Four electrons on a sphere

Four electrons move on a continuous sphere of radius R = 0.2 bohr. In units of R and ħ²/mR², and with angular momenta l, H = Σ½lᵢ² + ΣV over six pairs, with V = 0.2/r along the chord r. E is the lowest level of symmetry ⁵Dᵉ.

Bounds are rounded outwards (lower ones down, upper ones up). Gaps come from the printed numbers.

Shells l = 0, 1, 2, 3, … have energies 0, 1, 3, 6, … This symmetry first occurs in the configuration sp²d, and has 1, 2, 3, 1, 5, 2, 4, … multiplets at kinetic energies 5, 8, 10, 12, 13, 14, 15, … So r ≤ 2 gives E ≥ 5 + 6 × 0.1 = 5.6.

In Legendre polynomials 1/r = ΣPₖ and r = 4/3 − (4/5)P₁ − (4/21)P₂ − (4/45)P₃ − … By exchange symmetry and angular momentum J, that state and the first of some other symmetries have these numbers of pairs.
pair | J | ⟨1/r⟩ = ⟨P₀⟩ + ⟨P₁⟩ + … | ⟨r⟩ | ⁵Dᵉ | ⁵Pᵉ | ⁵Fᵉ | ³Sᵉ
sp, antisymmetric | 1 | 1 − 1/3 = 2/3 | 8/5 | 2 | 2 | 2 | 3/2
sp, symmetric | 1 | 1 + 1/3 = 4/3 | 16/15 | 0 | 0 | 0 | 1/2
sd, antisymmetric | 2 | 1 + 0 − 1/5 = 4/5 | 48/35 | 1 | 1 | 1 | 1
p², antisymmetric | 1 | 1 + 0 − 1/5 = 4/5 | 48/35 | 1 | 1 | 1 | 0
p², symmetric | 2 | 1 + 0 + 1/25 = 26/25 | 232/175 | 0 | 0 | 0 | 1
pd, antisymmetric | 1 | 1 − 1/15 + 1/5 − 9/35 = 92/105 | 48/35 | 9/10 | 1/2 | 0 | 3/2
pd, antisymmetric | 2 | 1 + 1/5 − 1/5 − 3/35 = 32/35 | 128/105 | 1/6 | 3/2 | 2/3 | 0
pd, antisymmetric | 3 | 1 − 2/5 + 2/35 − 3/245 = 158/245 | 1208/735 | 14/15 | 0 | 4/3 | 0
pd, symmetric | 1 | 1 + 1/15 + 1/5 + 9/35 = 32/21 | 128/105 | 0 | 0 | 0 | 1/2
For ⁵Dᵉ, first order is 5 + 0.2 × (1.3333 + 0.8000 + 0.8000 + 0.7886 + 0.1524 + 0.6019), so E ≤ 5.896. Bazley's V ≥ Π(ΠV⁻¹Π)⁻¹Π, with Π projecting on this configuration, puts 1/⟨r⟩ for ⟨1/r⟩, giving 5 + 0.2 × (1.2500 + 0.7292 + 0.7292 + 0.6563 + 0.1367 + 0.5679) ≈ 5.814. The untouched levels start at 8, so E ≥ 5.813.

Projecting V + c on all products under a kinetic cut leaves the others above cut − 6c. For example 1/(V + 5) ≈ 0.193 − 0.00658P₁ − 0.00600P₂ − 0.00553P₃ − … Against Rayleigh–Ritz there, relative to the Coulomb shift 0.893:
cut | multiplets | c | lower | upper | gap | time
12 | 6 | 1 | 5.8879 | 5.8938 | 0.66% | 50 ms
15 | 14 | 1.5 | 5.8898 | 5.8937 | 0.44% | 80 ms
20 | 31 | 2.3 | 5.8918 | 5.8934 | 0.18% | 0.21 s
27 | 75 | 3.5 | 5.89257 | 5.89326 | 0.077% | 0.51 s
36 | 164 | 5 | 5.89282 | 5.89324 | 0.047% | 2.8 s
At the last cut c = 0 would give 5.88980. Altogether 5.89282 ≤ E ≤ 5.89324. In the trial state's main configurations, the projected (and trial) state has weight 1.000 (1.000) in sp²d, and its pairs average P₁ ≈ −0.183 (−0.183), P₂ ≈ −0.033 (−0.033) and P₃ ≈ −0.044 (−0.044).

The same method encloses those other symmetries' lowest levels.
symmetry | first in | first order | lowest level | against E
⁵Pᵉ | sp²d | 5 + 0.2 × (1.3333 + 0.8000 + 0.8000 + 0.4381 + 1.3714) ≈ 5.949 | [5.94435, 5.94510] | 0.05111 to 0.05228 above
⁵Fᵉ | sp²d | 5 + 0.2 × (1.3333 + 0.8000 + 0.8000 + 0.6095 + 0.8599) ≈ 5.881 | [5.87806, 5.87850] | 0.01432 to 0.01518 below
³Sᵉ | sp²d | 5 + 0.2 × (1.0000 + 0.6667 + 0.8000 + 1.0400 + 1.3143 + 0.7619) ≈ 6.117 | [6.076, 6.104] | 0.18276 to 0.21118 above